A lower bound from overlapping impurity models for the cation of biphenylene in the Hubbard model

The neutral parent is C₁₂H₈, with the SMILES C1=CC=C2C(=C1)C1=CC=CC=C21. Its 12 carbons, numbered in that order, have one π orbital each, and the 14 bonds are 1–2–3–4–5–6, 7–8–9–10–11–12, 1–6, 4–12, 5–7 and 7–12. The Hamiltonian is H = −t Σ hᵢⱼ + U Σ nᵢ↑nᵢ↓, where hᵢⱼ = Σσ (c†ᵢσ cⱼσ + h.c.) hops along a bond. Here t = 1 and U = 1.5, so energies are in units of t.

We bound E₀, the lowest energy of this finite lattice model with 11 π electrons, by writing H as small impurity models plus free electrons.

Bounds are rounded outwards (lower ones down, upper ones up). Gaps and their percentages come from the printed numbers.

The Hückel levels are ±2.532, ±1.802, ±1.347, ±1.247, ±0.879 and ±0.445, so 11 free electrons leave an open shell, with one in the orbital at −0.445. The best determinant found gives −12.318 and a Lanczos vector of spin 1/2 over 731,808 determinants gives E₀ ≤ −12.717. The difference, 0.399, serves as the correlation energy.

Let P be the spin-summed density matrix of free electrons at a temperature τ. For τ = 0.5, the best of seven tried for single atoms, the chemical potential is −0.25 and the occupations, each rounded from its full value, are 1.98, 1.91, 1.80, 1.76, 1.56, 1.19, 0.40, 0.19, 0.10, 0.08, 0.03 and 0.01. In P, atom i is tied to just one other orbital, its bath fᵢ ∝ Σ Pᵢⱼcⱼ over j ≠ i. Since 1.5n↑n↓ = 0.75(n − 1)² + 0.75(n − 1), we take from H, for each atom, the two-orbital piece 0.75(nᵢ − 1)² − vΣσ(c†ᵢσfᵢσ + h.c.) + a(nᵢ − 1) + b(Σσ f†ᵢσfᵢσ − 1), with fᵢ normalized. What remains has no interaction, and the lowest energies of all the parts add up to a lower bound, although the fᵢ overlap. A piece's lowest energy is taken over all electron numbers. Below, fᵢ is row i of 100P, rounded and without its smallest entries, for the first of the equivalent atoms; v, a and b are tuned; and the slack is the piece's mean in the symmetry-averaged trial state less its bound.

atoms | fᵢ ∝ | v | a | b | energy ≥ | slack
1, 2, 9, 10 | 57c₆ + 56c₂ − 14c₄ + 4c₃ + 4c₅ − 3c₇ + 3c₁₁ − 3c₁₂ | 0.44 | 0.49 | 0.35 | −0.5861 | 0.053
3, 6, 8, 11 | 57c₂ + 54c₄ − 15c₆ − 11c₇ − 7c₁₁ + 4c₁ + 3c₉ + 3c₁₂ | 0.52 | 0.45 | 0.3 | −0.7356 | 0.043
4, 5, 7, 12 | 54c₃ + 42c₅ + 40c₁₂ − 14c₁ − 11c₈ + 6c₇ + 4c₂ − 3c₉ − 3c₁₀ + 3c₁₁ | 0.38 | 0.5 | 0.28 | −0.4837 | 0.078

The 12 pieces add up to at least −7.2216. H's one-body matrix less theirs has eigenvalues e = −2.440, −1.638, −1.280, −1.082, −0.752, −0.702, −0.699, −0.690, −0.484, −0.398, −0.087 and 0.772, and the remainder is Σ e(n − 1) over those orbitals, plus (U/2)(11 − 12) = −0.75. With 11 electrons Σ e(n − 1) is at least −5.606, so E₀ ≥ −0.75 − 5.606 − 7.2216 = −13.5776. The 12 pieces' slacks add up to 0.696, which is 81% of the 0.8606 between this and the upper bound.

With P unrounded, τ sets how far the baths reach. A piece can also be a bond with its baths (orthogonalized to it and each other), any one-body terms and tuned shares of U. Each bound is found and verified in about 0.08 s for atoms and 0.5 s for bonds, and gaps are shares of the correlation energy.

τ | neighbours' share of Σ Pᵢⱼ², i ≠ j | E₀ ≥ from 12 atoms | gap | E₀ ≥ from 14 bonds | gap
0.1 | 88% | −13.651 | 234% | −13.150 | 109%
0.2 | 89% | −13.653 | 235% | −13.126 | 103%
0.3 | 91% | −13.617 | 226% | −13.103 | 97%
0.5 | 95% | −13.570 | 214% | −13.095 | 95%
0.7 | 97% | −13.630 | 229% | −13.134 | 105%
1 | 99% | −13.767 | 263% | −13.189 | 118%
2 | 99.8% | −13.943 | 307% | −13.270 | 139%

At τ = 0.5, the 20 connected triples with their baths (up to six orbitals, 15 s) give E₀ ≥ −12.888, a gap of 43%. Without baths, the bounds and gaps are −16.061 (838%) for atoms, −15.169 (615%) for bonds, −14.105 (348%) for triples and −13.533 (205%) for connected sets of four. At best, −12.888 ≤ E₀ ≤ −12.717. At other U, the best of those temperatures give:

U | best determinant | E₀ ≤ | τ | E₀ ≥ from atoms | gap | τ | E₀ ≥ from bonds | gap
0.5 | −14.8112 | −14.8557 | 0.3 | −15.1350 | 628% | 0.1 | −14.9487 | 209%
1 | −13.563 | −13.741 | 0.3 | −14.287 | 307% | 0.3 | −13.975 | 131%
2 | −11.076 | −11.784 | 0.7 | −12.960 | 166% | 0.5 | −12.301 | 73%
4 | −7.032 | −8.909 | 1 | −11.131 | 118% | 1 | −9.950 | 55%
8 | −4.434 | −6.085 | 2 | −9.291 | 194% | 2 | −7.761 | 102%